Carrying a lower bound's operators from one molecule to another: 10 electrons in 7 orbitals of NO⁻ at 2.00 Å

NO⁻, with its nuclei 2.00 Å apart along z. We keep 10 electrons in 7 atom-centred combinations of ROHF/cc-pVDZ orbitals of the triplet, and freeze the other 6. They are 1 = s(O), 2 = px(O), 3 = py(O), 4 = sp(N→O), 5 = p(O→N), 6 = px(N), 7 = py(N).

Let a_p and b_p remove an up and a down electron from orbital p, and E_pq = a_p†a_q + b_p†b_q. Then H = Σ h_pq E_pq + ½ Σ (pq|rs) (E_pq E_rs − δ_qr E_ps) is defined by these rounded integrals, with h_pq = h_qp and (pq|rs) = (qp|rs) = (rs|pq). Any others are set to zero. That can drop small repulsion integrals. With that and the rounding, this H is only a model of the active space. Energies are in millihartree.
h11 = −5596, h22 = −4900, h33 = −4900, h44 = −3625, h55 = −5068, h66 = −3272, h77 = −3272, h14 = −70, h15 = −247, h26 = 3, h37 = 3, h45 = −3
(11|11) = 795, (11|22) = 749, (11|33) = 749, (11|44) = 291, (11|55) = 756, (11|66) = 245, (11|77) = 245, (22|22) = 766, (22|33) = 690, (22|44) = 293, (22|55) = 705, (22|66) = 249, (22|77) = 247, (33|33) = 766, (33|44) = 293, (33|55) = 705, (33|66) = 247, (33|77) = 249, (44|44) = 729, (44|55) = 335, (44|66) = 622, (44|77) = 622, (55|55) = 806, (55|66) = 274, (55|77) = 274, (66|66) = 682, (66|77) = 614, (77|77) = 682
(12|12) = 152, (13|13) = 152, (14|14) = 2, (15|15) = 146, (23|23) = 38, (25|25) = 41, (35|35) = 41, (45|45) = 8, (46|46) = 42, (47|47) = 42, (67|67) = 34
(11|14) = 7, (11|15) = −22, (11|26) = −6, (11|37) = −6, (11|45) = −24, (22|14) = 4, (22|15) = 12, (22|26) = −6, (22|37) = −5, (22|45) = −19, (33|14) = 4, (33|15) = 12, (33|26) = −5, (33|37) = −6, (33|45) = −19, (44|14) = −15, (44|15) = 55, (44|45) = −5, (55|14) = 6, (55|15) = 41, (55|26) = −4, (55|37) = −4, (55|45) = −19, (66|14) = −14, (66|15) = 39, (66|26) = −4, (66|37) = −3, (66|45) = −10, (77|14) = −14, (77|15) = 39, (77|26) = −3, (77|37) = −4, (77|45) = −10
(12|16) = −3, (12|25) = 14, (12|46) = 6, (12|56) = 3, (13|17) = −3, (13|35) = 14, (13|47) = 6, (13|57) = 3, (14|15) = −9, (14|45) = 2, (15|26) = 3, (15|37) = 3, (15|45) = 10, (16|46) = −2, (17|47) = −2, (24|46) = 2, (25|46) = 4, (26|45) = 2, (34|47) = 2, (35|47) = 4, (37|45) = 2

E₀ is the lowest energy of this finite-basis H for 10 electrons with total spin 1. ⟨H⟩ is linear in the moments γ_pq = ⟨E_pq⟩ and Γ(pq|rs) = ⟨E_pq E_rs⟩ − δ_qr γ_ps, the spin-free one- and two-electron reduced density matrices (RDMs). As H is real, we can take the state to be real, with γ_pq = γ_qp and Γ(pq|rs) = Γ(rs|pq) = Γ(qp|sr). Minimizing ⟨H⟩ over all values of the moments that meet a chosen set of necessary conditions is a semidefinite program, and gives a lower bound (the variational 2-RDM method, or bootstrap).

Our operators are the excitations E_pq, the triplet excitations M_pq = √6 b_p†a_q, the singlet pairs S_pq = b_q a_p + b_p a_q, the triplet pairs T_pq = √6 a_q a_p, the hole pairs S† and T†, and c_p = √2 a_p and c†. The square roots only clear fractions. Averaging a state over all directions of its spin leaves γ and Γ unchanged, so we always do so, for trial states too. Then γ and Γ determine the averages of our operators' products. Normal ordering gives
⟨E_pq†E_rs⟩ = δ_pr γ_qs + Γ(qp|rs)
⟨M_pq†M_rs⟩ = 3δ_pr γ_qs − Γ(qp|rs) − 2Γ(qs|rp)
⟨S_pq†S_rs⟩ = Γ(pr|qs) + Γ(ps|qr)

The N-representability conditions that we impose are:
- Sum rules, two for the number of electrons and one for the total spin: Σ γ_pp = 10, Σ_r Γ(pq|rr) = 9γ_pq and Σ Γ(pq|qp) = −34.
- Box bounds: 0 ≤ γ_pp ≤ 2, 0 ≤ Γ(pp|qq) ≤ 4, and any other γ is within ±1 and Γ within ±2.
- ⟨A†A⟩ ≥ 0 for each single operator A above.
- The square O†O has ⟨O†O⟩ ≥ 0 for every real combination O of the operators in a chosen basis, so that their moment matrix ⟨A†B⟩ is positive semidefinite. It has a block for each type of operator, and the constant 1 counts as type E. Complete blocks give the P (S, T), Q (S†, T†) and G (E, M) conditions.

This H is small enough to diagonalize, so we do that first. To make a trial state, we take the main kets of the exact lowest state, and optimize and round their amplitudes. This trial state, which we don't normalize, gives an upper bound. In its kets, pq creates the singlet pair a_p†b_q† + a_q†b_p†, pp creates a_p†b_p†, and a lone p creates a_p†.
ψ = 50|11 22 33 45 6 7⟩ + 36|11 22 33 44 6 7⟩ + 14|11 22 33 55 6 7⟩ + 13|11 22 45 77 3 6⟩ + 13|11 22 55 77 3 6⟩ − 13|11 33 45 66 2 7⟩ − 13|11 33 55 66 2 7⟩ + 8|11 22 33 46 5 7⟩ − 7|11 22 33 47 5 6⟩ − 4|22 33 44 55 6 7⟩ + 3|11 22 44 77 3 6⟩ − 3|11 33 44 66 2 7⟩ + 2|11 22 46 77 3 5⟩ − 2|11 33 47 66 2 5⟩ + 2|11 55 66 77 2 3⟩ − 2|14 22 33 55 6 7⟩ + 2|22 33 44 56 1 7⟩ − |15 22 44 77 3 6⟩ + |15 33 44 66 2 7⟩
Its energy is U ≈ −24357.758. The orbitals hold 1.99, 1.92, 1.92, 1.13, 0.88, 1.08 and 1.08 electrons. By the gap we mean U minus the lower bound, and by a gain or loss a rise or fall of the lower bound. We also solve with complete blocks beforehand, and use that bound and E₀ to judge our progress and decide when to stop.

We start from 49 operators, and add 6 by a quick search that, after each solve, takes the candidate with the highest estimated gain per operator. That gives this basis:
Complete blocks: S†, T†
Block E: E22, E33, E44, E55, E66, E77
The bound is then −24525.7.

At each step we look for single operators or small groups that would rule out the current minimizer, and shortlist them, mainly by cheap estimates that use ψ. We try each candidate by solving again, and keep the one that raises the bound most per operator. Those that we show or work through are picked afterwards: the winner, and a sample that favours large gains and violations. Choices are made before rounding, and ties or very near ties are broken arbitrarily. Gains, losses and computed bounds follow from the rounded gaps, so a very small gain or loss shows as zero. Moments, matrix entries, weights and other diagnostics are each rounded from unrounded values, so they can disagree in the last digits, or show as zero when small. Numbers are computed in floating point unless they are called proved. Proved bounds are rounded outwards, and the windows between them come from the printed numbers. By the minimizer we mean the optimal moments, taken near their analytic centre if they aren't unique.

In tables, O combines the new operators, and perhaps some already in the basis, so that its square has a negative average at the minimizer.

Steps 1 to 9, showing only what we keep:
step | gap | add | O | ⟨O†O⟩ | in ψ | gain
1 | 167.9 | E54 | E44 − 0.4 E22 − 0.4 E33 + 0.4 E54 | −0.14 | 0.12 | 51.5
2 | 116.4 | E45 | E44 − 0.6 E45 − 0.5 E55 | −0.47 | 0.25 | 38.8
3 | 77.6 | E26 | E66 + 0.7 E26 + 0.7 E77 − 0.6 E22 − 0.5 E33 − 0.4 E55 | −0.092 | 0.40 | 4.3
4 | 73.3 | E37 | E77 + 0.7 E37 − 0.6 E33 + 0.6 E66 − 0.5 E22 − 0.4 E55 | −0.086 | 0.51 | 4.8
5 | 68.5 | E62 | E22 − E66 + 0.7 E44 − 0.7 E77 + 0.6 E62 − 0.4 E45 | −0.21 | 0.71 | 4.7
6 | 63.8 | E73 | E77 − 0.9 E33 − 0.7 E44 + 0.6 E66 − 0.6 E73 + 0.5 E45 | −0.35 | 0.49 | 7.0
7 | 56.8 | M44, M55 | M55 + 0.9 M44 | −0.83 | 0.30 | 4.9
8 | 51.9 | M45 | M55 + 0.6 M44 + 0.6 M45 | −0.18 | 0.33 | 1.5
9 | 50.4 | M54 | M54 − 0.9 M55 − 0.6 M45 | −0.17 | 0.24 | 1.8

With 10 operators added, the gap is 48.6. We stop here, and accept this gap against the 28.06 that complete blocks would leave. We try removing each operator in turn, but drop none.

The dual solution is a certificate: it writes ⟨H⟩ as the bound plus nonnegative terms, such as weighted squares. A term's slack is its value in ψ, so the slacks add up to the gap and show where the bound, or ψ, falls short. In a tight certificate, an operator's square can therefore have a large weight only if the operator nearly annihilates ψ. A certificate's split into squares isn't unique, so squares that we quote in different places can come from different splits.

The sum-of-squares certificate for the conditions that we chose, rounded to rational numbers and verified in exact arithmetic, proves E₀ ≥ −24406.4. These are some of its main squares:
weight | operator | slack
121 | E44 − 0.8 E55 + 0.75 E66 + 0.75 E77 + … | 12.6
46 | E66 + 0.98 E77 − 0.9 E55 − 0.4 E22 + … | 4.5
15 | M55 − 0.72 M54 + 0.62 M45 + 0.27 M44 | 3.5
8.1 | T34† + 0.84 T57† + 0.19 T47† | 1.6
To see why E55 and E77 go together, note that E55|11 22 33 45 6 7⟩ = E77|11 22 33 45 6 7⟩. So this ket of ψ is annihilated by E55 − E77. Its square averages to 0.32 in ψ, against 1.1 for E55 alone.
Note that E55|11 22 33 45 6 7⟩ = E66|11 22 33 45 6 7⟩. So this ket of ψ is annihilated by E55 − E66. Its square averages to 0.32 in ψ, against 1.1 for E55 alone.
Note that M54|11 22 33 44 6 7⟩ = M55|11 22 33 45 6 7⟩. These kets have amplitudes 36 and 50 in ψ, so they cancel in M54 − 0.72 M55. Its square averages to 0.23 in ψ, against 1.3 for M54 alone.

With the trial state, we have proved −24406.4 ≤ E₀ ≤ −24357.7, a window of 48.7. Our earlier diagonalization gave E₀ ≈ −24360.8, so the lower bound is off by 45.6 and the upper by 3.1.

The next molecule: The triplet C₄H₃Cl (SMILES [C]=C1CC1Cl, with its heavy atoms numbered from the left), with its C4–Cl bond stretched from 1.74 to 3.00 Å. We keep 10 electrons in 7 atom-centred combinations of ROHF/6-31G orbitals of the triplet, and freeze the other 34. They are 1 = s(Cl), 2 = p(Cl), 3 = p′(Cl), 4 = p(C4→Cl), 5 = p(Cl→C4), 6 = sp(C1), 7 = p(C1). We choose molecules whose active orbitals, when localized, have the same pattern of σ and π bonds, if any. We number each one's orbitals to match the last as well as we can, by their integrals and mean-field density, and carry each operator over by those numbers. H now has these integrals:
h11 = −4384, h22 = −3684, h33 = −3686, h44 = −1966, h55 = −3616, h66 = −2021, h77 = −1875, h12 = 4, h13 = 10, h14 = −21, h15 = −116, h17 = −2, h23 = −1, h24 = 4, h27 = 1, h34 = 3, h35 = 3, h36 = −1, h37 = 1, h45 = −98, h46 = 6, h47 = 70, h56 = 5, h57 = −27, h67 = −18
(11|11) = 578, (11|22) = 519, (11|33) = 519, (11|44) = 185, (11|55) = 499, (11|66) = 103, (11|77) = 113, (22|22) = 515, (22|33) = 458, (22|44) = 185, (22|55) = 446, (22|66) = 104, (22|77) = 114, (33|33) = 515, (33|44) = 185, (33|55) = 446, (33|66) = 104, (33|77) = 115, (44|44) = 596, (44|55) = 220, (44|66) = 181, (44|77) = 226, (55|55) = 491, (55|66) = 113, (55|77) = 126, (66|66) = 668, (66|77) = 513, (77|77) = 520
(12|12) = 111, (13|13) = 111, (15|15) = 102, (23|23) = 28, (25|25) = 28, (35|35) = 28, (45|45) = 6, (47|47) = 6, (67|67) = 60
(11|15) = −17, (11|57) = 5, (11|67) = 2, (22|15) = 6, (22|57) = 4, (22|67) = 2, (33|15) = 6, (33|57) = 4, (33|67) = 2, (44|14) = −7, (44|15) = 33, (44|45) = −18, (44|46) = −2, (44|47) = 10, (44|57) = −9, (44|67) = −2, (55|15) = 23, (55|45) = 3, (55|57) = 4, (55|67) = 2, (66|12) = −2, (66|13) = −5, (66|15) = 8, (66|35) = −2, (66|45) = −2, (66|47) = −14, (66|57) = 3, (66|67) = 2, (77|12) = −2, (77|13) = −5, (77|14) = −2, (77|15) = 11, (77|35) = −2, (77|45) = −4, (77|47) = −12, (77|67) = 2
(12|25) = 9, (13|35) = 9, (14|15) = −3, (15|17) = 2, (15|45) = 5, (45|47) = −3, (46|67) = −2

As before, we first diagonalize H, solve with complete blocks, and make a trial state:
ψ = 100|11 22 33 55 6 7⟩ + 68|11 22 33 45 6 7⟩ + 19|11 22 33 44 6 7⟩ + 17|11 22 33 55 4 6⟩ − 10|11 22 33 44 5 6⟩ − 10|11 22 33 77 5 6⟩ + 3|11 22 33 47 5 6⟩ + 3|11 22 33 66 5 7⟩ − 2|11 22 33 77 4 6⟩ − 2|11 22 34 55 6 7⟩ − 2|11 24 33 55 6 7⟩ − |15 22 33 44 6 7⟩ − |22 33 44 55 6 7⟩ + |22 33 55 77 1 6⟩
Its energy is U ≈ −19713.794. The orbitals hold 2.00, 2.00, 2.00, 0.53, 1.48, 1.00 and 0.99 electrons.

With the same 65 operators, the bound is −19811.5 and the gap is 97.7. This is what removing some of them would lose, for the last H and for this one:
operator | loss before | loss now
E26 | 8.0 | 0.1
E33 | 185.3 | 0.0
E54 | 62.7 | 4.9
S17† | 171.9 | 150.2
S36† | 3.1 | 30.5
S67† | 2.6 | 164.2
T23† | 2.8 | 55.9
T37† | 50.5 | 132.8

If a square averages to −v at the minimizer, forcing it up to zero should raise the bound by about kv²/2, where k is its stiffness. A new operator often gains more than that, since it allows other squares too. One extra solve gives the stiffness of every square: 1/k = gᵀ(∇²Φ)⁻¹g, where g is the gradient of that average with respect to the independent moments, and Φ = −μ Σ log det is the interior-point solver's barrier, summed over the blocks and scalar inequalities, at the central path's point with μ = gap/200.

Step 1. The gap is 97.7. We try 29 candidates, and show 12.
(a) The minimizer has Γ(44|47) = −0.88 (−0.04 in ψ; coefficient 20 in ⟨H⟩, counting every term with this moment), Γ(44|44) = 0, Γ(44|77) = 0.36 and Γ(47|74) = −0.36. For O = S44 + S47,
⟨O†O⟩ = 2Γ(44|44) + [Γ(44|77) + Γ(47|74)] + 4Γ(44|47) = 0.00 + 0.00 − 3.52 = −3.52, against 0.22 in ψ.
Adding S44 and S47 would give the enlarged matrix the lowest eigenvalue −1.8, whose eigenvector's square has stiffness 32, which suggests a gain of 52. They gain 14.6.
(b) The minimizer has γ44 = 0.61, γ47 = −0.35 and γ77 = 0.61. For O = E47 + 0.9 E44,
⟨O†O⟩ = [γ77 + Γ(47|74)] + 0.81[γ44 + Γ(44|44)] + 1.8[γ47 + Γ(44|47)] = 0.25 + 0.49 − 2.21 = −1.47, against 0.88 in ψ.
Adding E47 would give eigenvalue −1.1 and stiffness 180, so we expect 109, except that a gain can't exceed the gap. It gains 46.1.
(c) For O = M74 − 0.9 M44,
⟨O†O⟩ = [3γ44 − 2Γ(44|77) − Γ(47|74)] + 0.81[3γ44 − 3Γ(44|44)] + 5.4Γ(44|47) = 1.47 + 1.48 − 4.75 = −1.80, against 1.8 in ψ.
Adding M74 would give eigenvalue −1.7 and stiffness 6.0, so we expect 8.7. It gains 4.9.
Gains from other candidates: E47 and E74 → 66.5; E47, E74 and E75 → 76.6; E56 → 0.9; E74 → 14.6; M14 → 0.8; M64 → 0.7; M65 → 0.6; M67 → 0.7; S44, S45 and S47 → 16.9.
We keep E47, which moves an electron from p(C1) to p(C4→Cl). The new certificate has E47 in the square of E66 − 0.92 E44 + 0.76 E77 − 0.67 E47 + …, with weight 30, and its cross terms with E47 supply 37 of the coefficient 140 of γ47 in ⟨H⟩.

Step 2. The gap is 51.6. We try 30 candidates, and show 10.
The off-diagonal moments that lower the minimizer's energy most, relative to ψ, are γ47 = −0.51 (−0.16 in ψ; coefficient 140 in ⟨H⟩), γ57 = 0.21 (0.01 in ψ; coefficient −54 in ⟨H⟩) and Γ(67|67) = −0.13 (0.00 in ψ; coefficient 60 in ⟨H⟩).
add | lowest eigenvector of the enlarged matrix | eigenvalue −v | eigenvector's square in ψ | k | kv²/2 | gain
E14 | 0.7 E14 − 0.4 E44 + 0.3 E77 − 0.3 E55 + … | −0.057 | 0.024 | 350 | 0.6 | 0.8
E65 | 0.5 E77 − 0.5 E44 − 0.4 E65 + 0.4 E47 + … | −0.064 | 0.47 | 29 | 0.1 | 0.0
E74 | 0.7 E74 + 0.5 E77 + 0.3 E54 + 0.3 E47 + … | −0.86 | 0.49 | 52 | 19 | 20.4
M14 | 0.8 M14 − 0.5 M54 + 0.2 M44 + 0.2 M55 + … | −0.092 | 0.012 | 60 | 0.3 | 0.7
M47 | 0.6 M44 + 0.6 M47 − 0.4 M45 − 0.3 M54 + … | −1.4 | 0.50 | 11 | 11 | 6.5
M56 | 0.8 M44 − 0.5 M56 − 0.4 M45 + 0.2 M55 + … | −0.21 | 0.21 | 7.3 | 0.2 | 0.2
M57 | 0.7 M57 − 0.6 M44 + 0.4 M54 + 0.3 M45 + … | −1.2 | 0.17 | 16 | 12 | 8.3
M64 | 0.7 M54 − 0.6 M64 − 0.3 M44 + 0.2 M45 + … | −0.37 | 0.28 | 3.0 | 0.2 | 0.1
S46, S67 | 0.8 S67 + 0.6 S46 | −0.40 | 0.078 | 140 | 11 | 8.6
T45, T47, T57 | 0.8 T45 − 0.5 T47 − 0.2 T57 | −1.1 | 0.36 | 21 | 13 | 12.6
We keep E74, which moves an electron from p(C4→Cl) to p(C1).

Steps 3 to 8, showing only what we keep:
step | gap | add | O | ⟨O†O⟩ | in ψ | gain
3 | 31.2 | E75 | E74 − E75 + 0.8 E47 | −1.0 | 0.67 | 10.1
4 | 21.14 | E64, E65 | E64 − 0.7 E65 | −0.63 | 0.041 | 9.12
5 | 12.02 | E67 | E67 + 0.5 E66 | −0.54 | 0.26 | 2.49
6 | 9.53 | E57 | E57 + 0.9 E67 + 0.4 E47 | −0.41 | 0.046 | 2.83
7 | 6.70 | E15 | E15 − 0.5 E66 + 0.4 E44 + 0.2 E55 | −0.041 | 0.014 | 1.16
8 | 5.54 | S44, S45 | S44 − 0.3 S45 | −0.050 | 0.013 | 0.93

With 10 operators added, the gap is 4.61. We stop here to keep the program small. We try removing each operator in turn, and drop E26, E37, E62, E73 and M55, which add little. The gap is then 4.66.

The sum-of-squares certificate for the conditions that we chose, rounded to rational numbers and verified in exact arithmetic, proves E₀ ≥ −19718.46. These are some of its main squares:
weight | operator | slack
110 | E77 + 0.85 E66 − 0.43 E55 − 0.39 E44 + … | 0.17
64 | E44 + 0.66 E54 − 0.18 E45 − 0.17 E33 + … | 0.45
36 | S44 − 0.27 S45 | 0.45
25 | M54 + 0.48 M44 − 0.17 M45 | 0.19
The sum E44 + E55 counts the electrons in p(C4→Cl) and p(Cl→C4) together, and that number fluctuates much less than its parts: its variance is 0.025 in ψ, against 0.29 for E55 alone.

With the trial state, we have proved −19718.46 ≤ E₀ ≤ −19713.79, a window of 4.67. Our earlier diagonalization gave E₀ ≈ −19714.08, so the lower bound is off by 4.38 and the upper by 0.29.

Here is a summary, with the gap that each H has if we give it the final basis, or complete blocks:
molecule | gap at first | added | dropped | kept | gap then | with the final basis | with complete blocks
1 | 167.9 | 10 | 0 | 65 | 48.6 | 59.9 | 28.06
2 | 97.7 | 10 | 5 | 70 | 4.66 | 4.66 | 2.208